Where Temple's bound loses for ¹A₁, ³T₂ and ¹T₂ in two electrons on four charges 3/4 (regular tetrahedron, R = 2.5 bohr)

Two electrons move in the continuum around fixed point charges: X(1), X(2), X(3) and X(4) form a regular tetrahedron of edge R, where R = 2.5. In atomic units Ĥ = h₁ + h₂ + 1/r₁₂, with h = −∇²/2 − (3/4)/r_X(1) − (3/4)/r_X(2) − (3/4)/r_X(3) − (3/4)/r_X(4). Energies omit the Coulomb energy among the centres, 6·(9/16)/2.5 = 1.35. The point group is Td, with X(1) at (0.88, 0.88, 0.88), X(2) at (−0.88, −0.88, 0.88), X(3) at (0.88, −0.88, −0.88) and X(4) at (−0.88, 0.88, −0.88). In each of the sectors ¹A₁ (totally symmetric), ³T₂ (transforming like z) and ¹T₂, the levels are E₀ ≤ E₁ ≤ …, with each multiplet counted once. How is a trial function's residual spread over kinetic energy, and what does weighting it gain?

Bounds are rounded outwards (lower ones and ρ down, upper ones up), and gaps and percentages come from the printed numbers. Gaps, w and w·m are rounded up, and shares of ‖r‖² down.

Certified lower bounds on the levels of h include −1.3773 (1a₁), −0.9102 (1t₂), −0.5858 (2a₁), −0.5034 (2t₂) and −0.4186 (3t₂). Their sums bound the levels of Ĥ, as the repulsion is positive. Bazley's projection, 1/r₁₂ ≥ (Q r₁₂ Q)⁻¹ with Q spanned by the pairs of 39 orbitals, restores part of it:

sector | some low configurations without repulsion | Bazley's E₀ ≥ | Bazley's E₁ ≥
¹A₁ | (1a₁)² −2.7546, 1a₁ 2a₁ −1.9631, (1t₂)² −1.8204 | −2.2710 | −1.6840
³T₂ | 1a₁ 1t₂ −2.2875, 1a₁ 2t₂ −1.8807, 1a₁ 3t₂ −1.7959 | −1.9447 | −1.6237
¹T₂ | 1a₁ 1t₂ −2.2875, 1a₁ 2t₂ −1.8807, (1t₂)² −1.8204 | −1.8397 | −1.6289

For a normalized ψ of K symmetrized correlated Gaussians, λ = ⟨Ĥ⟩ is an upper bound and r = (Ĥ − λ)ψ is the residual. If λ < ρ ≤ E₁, then (Ĥ − E₀)(Ĥ − ρ) ≥ 0, which gives Temple's E₀ ≥ λ − ‖r‖²/(ρ − λ). Even with half its kinetic energy, h is certified to stay above −1.68. So with T the electrons' kinetic energy and any s > 0, Ĥ + c ≥ (T + s)/2 for c = 3.36 + s/2. Dividing the product by Ĥ + c discounts the residual's short wavelengths, and gives the weighted bound E₀ ≥ λ − μ(ρ + c)/(ρ − λ) for a certified μ ≥ 2⟨r|(T + s)⁻¹|r⟩. Both norms are rounded up far enough to cover the rounding of λ.

Both norms come from m(t) = ⟨r|exp(−tT)|r⟩, in which kinetic energies above about 1/t are damped: ‖r‖² = m(0), and μ must be at least 2∫exp(−st)m(t)dt over t > 0. That integrand is convex, so trapezoids overestimate it, and any μ ≥ Σ w·m will do. The weight w is exp(−st) times the lengths of the intervals beside t, with 2/s for the unbounded one. Each sector's first table has m for several bases, and that sum for the largest, all rounded up. Its second compares some smaller bases' gaps with their error, estimated by the height δ of their λ above the best one.

¹A₁ has ρ = −1.684, s = 0.5 and c = 3.61:

t | m, K = 4 | m, K = 16 | m, K = 64 | w | w·m
0 | 0.165 | 0.0306 | 0.00538 | 2.00×10⁻⁵ | 1.08×10⁻⁷
2×10⁻⁵ | not computed | not computed | 0.000594 | 0.000100 | 5.94×10⁻⁸
0.0001 | not computed | not computed | 0.000181 | 0.000480 | 8.69×10⁻⁸
0.0005 | not computed | 0.00457 | 5.18×10⁻⁵ | 0.00190 | 9.85×10⁻⁸
0.002 | 0.0884 | 0.00170 | 1.82×10⁻⁵ | 0.00950 | 1.73×10⁻⁷
0.01 | 0.0388 | 0.000591 | 5.22×10⁻⁶ | 0.0478 | 2.50×10⁻⁷
0.05 | 0.0101 | 0.000191 | 1.19×10⁻⁶ | 0.186 | 2.22×10⁻⁷
0.2 | 0.00261 | 3.46×10⁻⁵ | 2.52×10⁻⁷ | 0.860 | 2.17×10⁻⁷
1 | 0.000293 | 2.96×10⁻⁶ | 1.90×10⁻⁸ | 2.92 | 5.55×10⁻⁸

The sum is at most 1.28×10⁻⁶. With μ = 1.28×10⁻⁶ and λ = −2.26107709 the gap is 1.28×10⁻⁶·1.926/0.57707709 ≤ 0.00000428, against Temple's 0.00538/0.57707709 ≤ 0.00933. So E₀ ∈ [−2.26108137, −2.26107709].

K | λ | δ | ‖r‖² | μ | Temple gap/δ | weighted gap/δ
1 | −2.221 | 0.0401 | 0.375 | 0.0963 | 17 | 8.6
2 | −2.247 | 0.0141 | 0.269 | 0.0352 | 34 | 8.5
4 | −2.2579 | 0.00318 | 0.165 | 0.00802 | 90 | 8.5
8 | −2.26061 | 0.000467 | 0.0804 | 0.00131 | 299 | 9.4
16 | −2.261025 | 5.21×10⁻⁵ | 0.0306 | 0.000143 | 1018 | 9.2

³T₂ has ρ = −1.624, s = 0.5 and c = 3.61:

t | m, K = 8 | m, K = 32 | m, K = 128 | w | w·m
0 | 0.103 | 0.0181 | 0.00326 | 0.000100 | 3.26×10⁻⁷
0.0001 | not computed | not computed | 0.000107 | 0.000500 | 5.35×10⁻⁸
0.0005 | not computed | 0.00316 | 4.28×10⁻⁵ | 0.00190 | 8.14×10⁻⁸
0.002 | 0.0388 | 0.00135 | 1.89×10⁻⁵ | 0.00950 | 1.80×10⁻⁷
0.01 | 0.0129 | 0.000290 | 7.29×10⁻⁶ | 0.0478 | 3.49×10⁻⁷
0.05 | 0.00354 | 8.92×10⁻⁵ | 2.72×10⁻⁶ | 0.186 | 5.06×10⁻⁷
0.2 | 0.00108 | 2.44×10⁻⁵ | 7.43×10⁻⁷ | 0.860 | 6.39×10⁻⁷
1 | 0.000165 | 2.16×10⁻⁶ | 6.34×10⁻⁸ | 2.92 | 1.86×10⁻⁷

The sum is at most 2.33×10⁻⁶. With μ = 2.33×10⁻⁶ and λ = −1.9415821 the gap is 2.33×10⁻⁶·1.986/0.3175821 ≤ 0.0000146, against Temple's 0.00326/0.3175821 ≤ 0.0103. So E₀ ∈ [−1.9415967, −1.9415821].

K | λ | δ | ‖r‖² | μ | Temple gap/δ | weighted gap/δ
2 | −1.925 | 0.0166 | 0.248 | 0.0337 | 50 | 13
4 | −1.9358 | 0.00578 | 0.165 | 0.0129 | 92 | 14
8 | −1.9402 | 0.00138 | 0.103 | 0.00327 | 236 | 15
16 | −1.94131 | 0.000272 | 0.0483 | 0.000712 | 560 | 16
32 | −1.941552 | 3.01×10⁻⁵ | 0.0181 | 8.57×10⁻⁵ | 1894 | 18

¹T₂ has ρ = −1.629, s = 0.5 and c = 3.61:

t | m, K = 8 | m, K = 32 | m, K = 128 | w | w·m
0 | 0.141 | 0.0356 | 0.00687 | 0.000100 | 6.87×10⁻⁷
0.0001 | not computed | not computed | 0.000693 | 0.000500 | 3.47×10⁻⁷
0.0005 | not computed | 0.00904 | 0.000225 | 0.00190 | 4.28×10⁻⁷
0.002 | 0.0794 | 0.00328 | 8.76×10⁻⁵ | 0.00950 | 8.33×10⁻⁷
0.01 | 0.0410 | 0.00101 | 2.86×10⁻⁵ | 0.0478 | 1.37×10⁻⁶
0.05 | 0.0138 | 0.000298 | 9.00×10⁻⁶ | 0.186 | 1.68×10⁻⁶
0.2 | 0.00285 | 8.28×10⁻⁵ | 2.09×10⁻⁶ | 0.860 | 1.80×10⁻⁶
1 | 0.000311 | 6.97×10⁻⁶ | 1.47×10⁻⁷ | 2.92 | 4.30×10⁻⁷

The sum is at most 7.58×10⁻⁶. With μ = 7.58×10⁻⁶ and λ = −1.8291337 the gap is 7.58×10⁻⁶·1.981/0.2001337 ≤ 0.0000751, against Temple's 0.00687/0.2001337 ≤ 0.0344. So E₀ ∈ [−1.8292088, −1.8291337].

K | λ | δ | ‖r‖² | μ | Temple gap/δ | weighted gap/δ
1 | −1.753 | 0.0761 | 0.303 | 0.128 | 32 | 27
2 | −1.796 | 0.0331 | 0.287 | 0.0672 | 52 | 24
4 | −1.811 | 0.0181 | 0.221 | 0.0350 | 67 | 21
8 | −1.8252 | 0.00393 | 0.141 | 0.00893 | 183 | 23

At most 2.72 m(t) of ‖r‖² can lie at kinetic energies T < 1/t, so the rest lies higher. That share is shown for the largest basis, using a lower bound on its ‖r‖². The table also gives the factors by which the error and the two norms fall as K grows, and the enclosure's width relative to the ionization energy (the ion's ground energy, from a separate trial function, less this level's upper bound: −1.377 + 2.261 = 0.884 for ¹A₁, −1.377 + 1.941 = 0.564 for ³T₂, −1.377 + 1.829 = 0.452 for ¹T₂).

sector | share of ‖r‖² | K | δ falls by | μ by | ‖r‖² by | width | seconds for the largest basis
¹A₁ | 1 − 2.72·0.000181/0.00537 ≥ 90% at T > 10000 | 4 → 16 | 61 | 56 | 5.4 | 0.00048% | 71
³T₂ | 1 − 2.72·0.000107/0.00325 ≥ 91% at T > 10000 | 8 → 32 | 46 | 38 | 5.7 | 0.0026% | 83
¹T₂ | 1 − 2.72·0.000693/0.00685 ≥ 72% at T > 10000 | 2 → 8 | 8.4 | 7.5 | 2.0 | 0.017% | 87